Ground-state phase diagram of the lattice gas on the checkerboard lattice

The infinite checkerboard lattice consists of the integer points (x, y) with x + y odd, with metric R² = x² + y². Only symmetries that also keep the grid of points with x and y both even count. Each site has an occupation n = 0 or 1, and H = Σ V nᵢnⱼ + Σ W nᵢnⱼnₖ − Σ μ nᵢ, counting each pair once, with couplings labelled by symmetry class. W acts on every image of the straight row (0,−1), (1,0), (2,1) (2 per site).

class | R² | example | pairs per site
1 | 2 | (1,0) to (0,1) | 2
2 | 4 | (−1,0) to (1,0) | 1

Bound the ground-state energy per site, E₀, for all real V₁, V₂, W and μ.

With spatial averages θ = ⟨n⟩, P = ⟨nᵢnⱼ⟩ and T = ⟨nᵢnⱼnₖ⟩, the energy per site is E = −μθ + 2V₁P₁ + V₂P₂ + 2WT. An inequality that holds in every state of a small cluster can be averaged over all the cluster's symmetry images. That makes it a linear constraint on these moments in any configuration, periodic or not. Below, a, b, c, … are the values on a cluster's sites, in order, and brackets give the classes of their pairs.

On the pair a (−1,0), b (1,0) [in class 2], L₁ = ⟨b(1−a)⟩ = θ − P₂ ≥ 0.
On the sites of L₁, L₂ = ⟨(1−a)(1−b)⟩ = 1 − 2θ + P₂ ≥ 0.
On (1,0), (0,1) [in class 1], L₃ = ⟨(1−a)(1−b)⟩ = 1 − 2θ + P₁ ≥ 0.
On the straight row a (0,−1), b (1,0), c (2,1) [ab, bc in class 1; abc in T], ⟨ab(1−c) + bc(1−a)⟩ = 2P₁ − 2T, so L₄ = P₁ − T ≥ 0.
On the sites of L₄, L₅ = ⟨b(1−a)(1−c)⟩ = θ − 2P₁ + T ≥ 0.
On (−1,0), (1,0), (0,1) [ac, bc in class 1; ab in 2], the integer N = a+b−c has ⟨N⟩ = θ and ⟨N²⟩ = 3θ − 4P₁ + 2P₂, so N(N−1) ≥ 0 gives L₆ = θ − 2P₁ + P₂ ≥ 0.
On the square a (0,−1), b (−1,0), c (1,0), d (0,1) [ab, ac, bd, cd in 1; ad, bc in 2], N = a+b+c+d has ⟨N⟩ = 4θ and ⟨N²⟩ = 4θ + 8P₁ + 4P₂, so (N−1)(N−2) ≥ 0 gives L₇ = 1 − 4θ + 4P₁ + 2P₂ ≥ 0.
On the sites of L₇, N = a+b+c+d has ⟨N⟩ = 4θ and ⟨N²⟩ = 4θ + 8P₁ + 4P₂, so (N−2)(N−3) ≥ 0 gives L₈ = 3 − 8θ + 4P₁ + 2P₂ ≥ 0.
On a (0,−1), b (−1,0), c (1,0), d (0,1), e (2,1), f (1,2), add these lines, whose means follow the arrows:
  c + d − (e + f) → 0
  ef − cd → 0, in class 1
  −(ad + bc) → −2P₂
  ace + bdf → 2T
Over 2⁶ states the least sum is −1, so L₉ = 1 − 2P₂ + 2T ≥ 0.

These, with the obvious P₂ ≥ 0 and T ≥ 0, enclose a polytope with 11 vertices. As E is linear, its least value at a vertex bounds E₀ from below.

vertex | k with Lₖ = 0 | θ | P₁ | P₂ | T | E
I | 1, 2, 3, 4, 5, 6 | 1 | 1 | 1 | 1 | 2V₁ + V₂ + 2W − μ
II | 1, 3, 4, 7, 8, 9 | 1/2 | 0 | 1/2 | 0 | (V₂ − μ)/2
III | 1, 4, 5, 6 | 0 | 0 | 0 | 0 | 0
IV | 1, 3, 5, 9 | 3/4 | 1/2 | 3/4 | 1/4 | (4V₁ + 3V₂ + 2W − 3μ)/4
V | 2, 3, 4, 8 | 3/4 | 1/2 | 1/2 | 1/2 | (4V₁ + 2V₂ + 4W − 3μ)/4
VI | 2, 3, 5, 8 | 3/4 | 1/2 | 1/2 | 1/4 | (4V₁ + 2V₂ + 2W − 3μ)/4
VII | 2, 4, 6, 7, 8 | 1/2 | 1/4 | 0 | 1/4 | (V₁ + W − μ)/2
VIII | 4, 7 | 1/4 | 0 | 0 | 0 | −μ/4
IX | 3, 5, 8, 9 | 2/3 | 1/3 | 1/2 | 0 | (4V₁ + 3V₂ − 4μ)/6
X | 1, 5, 9 | 1/2 | 1/4 | 1/2 | 0 | (V₁ + V₂ − μ)/2
XI | 2, 5, 6, 7, 8 | 1/2 | 1/4 | 0 | 0 | (V₁ − μ)/2

Periodic structures realize these:
I: the full lattice.
II: particles only where x ≡ 1 mod 2 (2-site cell).
III: the empty lattice.
IV: vacancies only where y ≡ 0 mod 4 (4-site cell).
V: vacancies only at (0,1), with periods (2,2), (2,−2) (4-site √2×√2 cell).
VI: vacancies only where y ≡ 1 mod 4 (4-site cell).
VII: particles only where x + y ≡ 1 mod 4 (4-site √2×√2 cell).
VIII: particles only at (1,0), with periods (2,2), (2,−2) (4-site √2×√2 cell).
IX: vacancies only where y ≡ 0 mod 3 (6-site cell).
X: particles only at (1,0), (3,0), (0,1), (0,3), with periods (4,0), (0,4) (8-site 2×2 cell).
XI: particles only at (1,0), (0,1), (2,1), (1,2), with periods (4,0), (0,4) (8-site 2×2 cell).

As all 11 are realized, the bound is always exact. A realized vertex is a ground state wherever no adjacent vertex (in brackets) is lower, for example:
IX: μ ≥ 4V₁ (II), 4V₁ + 3V₂ + 6W ≥ μ (IV), 4V₁ + 6W ≥ μ (VI), μ ≥ V₁ (X), μ ≥ V₁ + 3V₂ (XI).
X: V₁ ≤ 0 (II), μ ≥ V₁ + V₂ (III), 2V₁ + V₂ + 2W ≥ μ (IV), V₁ ≥ μ (IX).
XI: 3V₁ + 2V₂ + 4W ≥ μ (I), V₂ ≥ V₁ (II), μ ≥ V₁ (III), 2V₁ + 2V₂ + 2W ≥ μ (VI), W ≥ 0 (VII), μ ≥ 2V₁ (VIII), V₁ + 3V₂ ≥ μ (IX).

The last table starts from the box in which each moment has its own range, and admits the Lₖ by cluster size. It counts the region's vertices and those that a structure realizes. The searches whose results were kept took 0.1 s, with candidate clusters and inequalities already listed.

inequalities | vertices | realized | relative volume
none | 16 | 2 | 134
up to 2 sites | 12 | 3 | 27.8
up to 3 sites | 8 | 5 | 1.18
up to 4 sites | 10 | 9 | 1.01
up to 6 sites | 11 | 11 | 1.00